Four charged spinless bosons on a sphere around a monopole

Four charged spinless bosons move on a continuous sphere of radius R = 1 bohr, pierced evenly by four flux quanta (all Landau levels, no Zeeman term). In units of R and ħ²/mR², and with kinetic momenta π, H = Σ½πᵢ² + ΣV over six pairs, with V = 1/r along the chord r. E is the lowest level with L = 6.

Bounds are rounded outwards (lower ones down, upper ones up). Gaps come from the printed numbers.

Shells l = 2, 3, 4, 5, … have energies 1, 4, 8, 13, … This symmetry first occurs in the configuration (2)⁴, and has 1, 3, 6, 4, 4, 11, 7, … multiplets at kinetic energies 4, 7, 10, 11, 13, 14, 16, … So r ≤ 2 gives E ≥ 4 + 6 × 0.5 = 7.

In Legendre polynomials 1/r = ΣPₖ and r = 4/3 − (4/5)P₁ − (4/21)P₂ − (4/45)P₃ − (4/77)P₄ − … By exchange symmetry and angular momentum J, that state and the first of some other symmetries have these numbers of pairs.
pair | J | ⟨1/r⟩ = ⟨P₀⟩ + ⟨P₁⟩ + … | ⟨r⟩ | L = 6 | L = 5 | L = 8 | L = 0
(2)², symmetric | 0 | 1 − 2/3 + 2/7 − 1/14 + 1/126 = 5/9 | 20/11 | 0 | 0 | 0 | 14/5
(2)², symmetric | 2 | 1 − 1/3 − 3/49 + 2/49 + 1/441 = 286/441 | 2600/1617 | 15/7 | 3 | 0 | 8/7
(2)², symmetric | 4 | 1 + 4/9 + 4/49 + 1/196 + 1/15876 ≈ 1.5312 | 0.96177 | 27/7 | 3 | 6 | 72/35
For L = 6, first order is 4 + 1 × (1.3897 + 5.9061), so E ≤ 11.296. Bazley's V ≥ Π(ΠV⁻¹Π)⁻¹Π, with Π projecting on this configuration, puts 1/⟨r⟩ for ⟨1/r⟩, giving 4 + 1 × (1.3327 + 4.0105) ≈ 9.343, but the untouched levels start at 7, so only that much is proved.

Projecting V + c on all products under a kinetic cut leaves the others above cut − 6c. For example 1/(V + 3.7) ≈ 0.218 − 0.0339P₁ − 0.0247P₂ − 0.0189P₃ − … Against Rayleigh–Ritz there, relative to the Coulomb shift 6.44:
cut | multiplets | c | lower | upper | gap | time
10 | 4 | 0 | 9.715 | 10.750 | 16% | 20 ms
13 | 14 | 0.4 | 9.984 | 10.541 | 8.6% | 50 ms
17 | 36 | 1 | 10.111 | 10.498 | 6.0% | 0.11 s
21 | 78 | 1.7 | 10.180 | 10.469 | 4.5% | 0.21 s
26 | 168 | 2.5 | 10.224 | 10.452 | 3.5% | 0.56 s
33 | 371 | 3.7 | 10.259 | 10.441 | 2.8% | 2.7 s
At the last cut c = 0 would give 10.169. Altogether 10.259 ≤ E ≤ 10.441. In the trial state's main configurations, the projected (and trial) state has weight 0.870 (0.841) in (2)⁴, 0.107 (0.125) in (2)³(3), 0.014 (0.019) in (2)²(3)², 0.005 (0.007) in (2)³(4) and 0.002 (0.003) in (2)²(3)(4), and its pairs average P₁ ≈ 0.031 (0.019), P₂ ≈ −0.009 (−0.016) and P₃ ≈ −0.020 (−0.026).

The same method encloses those other symmetries' lowest levels.
symmetry | first in | first order | lowest level | against E
L = 5 | (2)⁴ | 4 + 1 × (1.9456 + 4.5936) ≈ 10.539 | [9.66, 9.83] | 0.429 to 0.781 below
L = 8 | (2)⁴ | 4 + 1 × (9.1872) ≈ 13.187 | [11.26, 11.50] | 0.819 to 1.241 above
L = 0 | (2)⁴ | 4 + 1 × (1.5556 + 0.7412 + 3.1499) ≈ 9.447 | [8.94, 9.10] | 1.159 to 1.501 below